Bounds on the spin states of two spin-1/2 ions joined by a ligand at 150°

The cluster has four orbitals and six electrons, with model parameters in eV:
- ions A and B: orbital d₁ at ε = −6; U = 8
- ligand L: orbitals x and y at ε = −6; U = 3, J = 0.6
Each atom has Σ εᵢnᵢ + U Σ nᵢ↑nᵢ↓, plus Kanamori's (U − 5J/2)nᵢnⱼ − 2J Sᵢ·Sⱼ + J(c†ᵢ↑c†ᵢ↓cⱼ↓cⱼ↑ + h.c.) for each pair of its orbitals. The hopping −t Σσ (c†ᵢσ cⱼσ + h.c.) has t = 1.16 for A(d₁)–L(x); t = −1.16 for B(d₁)–L(x); t = 0.31 for A(d₁)–L(y) and B(d₁)–L(y).

E(S) is this finite model's lowest energy with total spin S, measured from −24 eV, the rounded minimum without hopping. Which spin is lowest, and how much of the Hilbert space does a proof need?

Bounds are rounded outwards (lower ones down, upper ones up, after a tiny safety margin that can shift even round values). Differences and percentages come from the printed numbers.

Write n(s) for an atom with n electrons and spin s. The atomic multiplets used below are
- A and B: 0(0) at 0; 1(1/2) at −6; 2(0) at −4
- L: 2(1) at −10.8; 2(0) at −9.6 and −8.4; 3(1/2) at −12; 4(0) at −12

Sort the states of spin S into classes by the multiplet on each atom, merging classes that differ by a symmetry of the bond pattern. If a state's parts have lengths xₖ, then ⟨H⟩ ≥ Σ fₖxₖ² − 2Σ τₖₗxₖxₗ, where fₖ is class k's atomic energy and τₖₗ, for l < k, is the norm of the hopping between two classes. So this comparison matrix's lowest eigenvalue bounds E(S) from below. The matrix has five classes for S = 0 and three classes for S = 1.

class | A L B | f | τ to earlier rows, S = 0 | τ to earlier rows, S = 1 | x² at the bound, S = 0 | true weight
1 | 1(1/2) 4(0) 1(1/2) | 0 | – | – | 0.613 | 0.631
2 | 2(0) 3(1/2) 1(1/2) | 2 | 1.70 to 1 | 1.70 to 1 | 0.345 | 0.333
3 | 2(0) 2(1) 2(0) | 5.2 | no such state | 1.70 to 2 | – | –
4 | 2(0) 2(0) 2(0) | 6.4 | 1.70 to 2 | no such state | 0.017 | 0.017
5 | 2(0) 2(0) 2(0) | 7.6 | 1.70 to 2 | no such state | 0.013 | 0.010
6 | 2(0) 4(0) 0(0) | 8 | 1.70 to 2 | no such state | 0.012 | 0.009

With their entries unrounded, the matrices' lowest eigenvalues are at least −1.275 and −1.094. Next, keep all states below a cut in f. Alone they give an upper bound. Keeping their coupling to the rest, whose own block is replaced by floors from its comparison matrix, gives a lower bound. For S = 0 the cuts keep 1, 5 and 5 of 10 states. The last row is a verified diagonalization, and the others took 0.04 s in all.

method | E(0) | E(1)
classes by charge alone | ≥ −1.275 | ≥ −1.094
classes by multiplet | ≥ −1.275 | ≥ −1.094
cut at 1 eV | [−1.275, 0.001] | [−1.094, 0.001]
cut at 3 eV | [−1.229, −0.970] | [−1.004, −0.970]
cut at 6 eV | [−1.229, −0.970] | [−1.004, −1.003]
all states | [−1.2290, −1.2289] | [−1.0037, −1.0036]

For S = 0 the multiplet bound misses the last row's upper end by 0.0461 eV, or 3.8% of |E(0)|, which measures the gain from hopping. Making the true state's couplings between classes all negative changes nothing, so the slack comes from its parts not attaining the norms and floors. The ground state is a singlet, and the triplet is 225.2 to 225.4 meV higher. Given its upper bound, the rows down to classes by charge alone already exclude the other spin shown.

With every hopping scaled, the bound by multiplet and a numerical eigenvector give these brackets.

factor | E(0) | E(1) | width/|E(0)|
0.25 | [−0.08940, −0.08892] | [−0.0878, −0.0867] | 0.54%
0.5 | [−0.3491, −0.3431] | [−0.329, −0.315] | 1.7%
1.5 | [−2.538, −2.430] | [−2.054, −1.828] | 4.4%
2 | [−3.974, −3.799] | [−3.105, −2.717] | 4.6%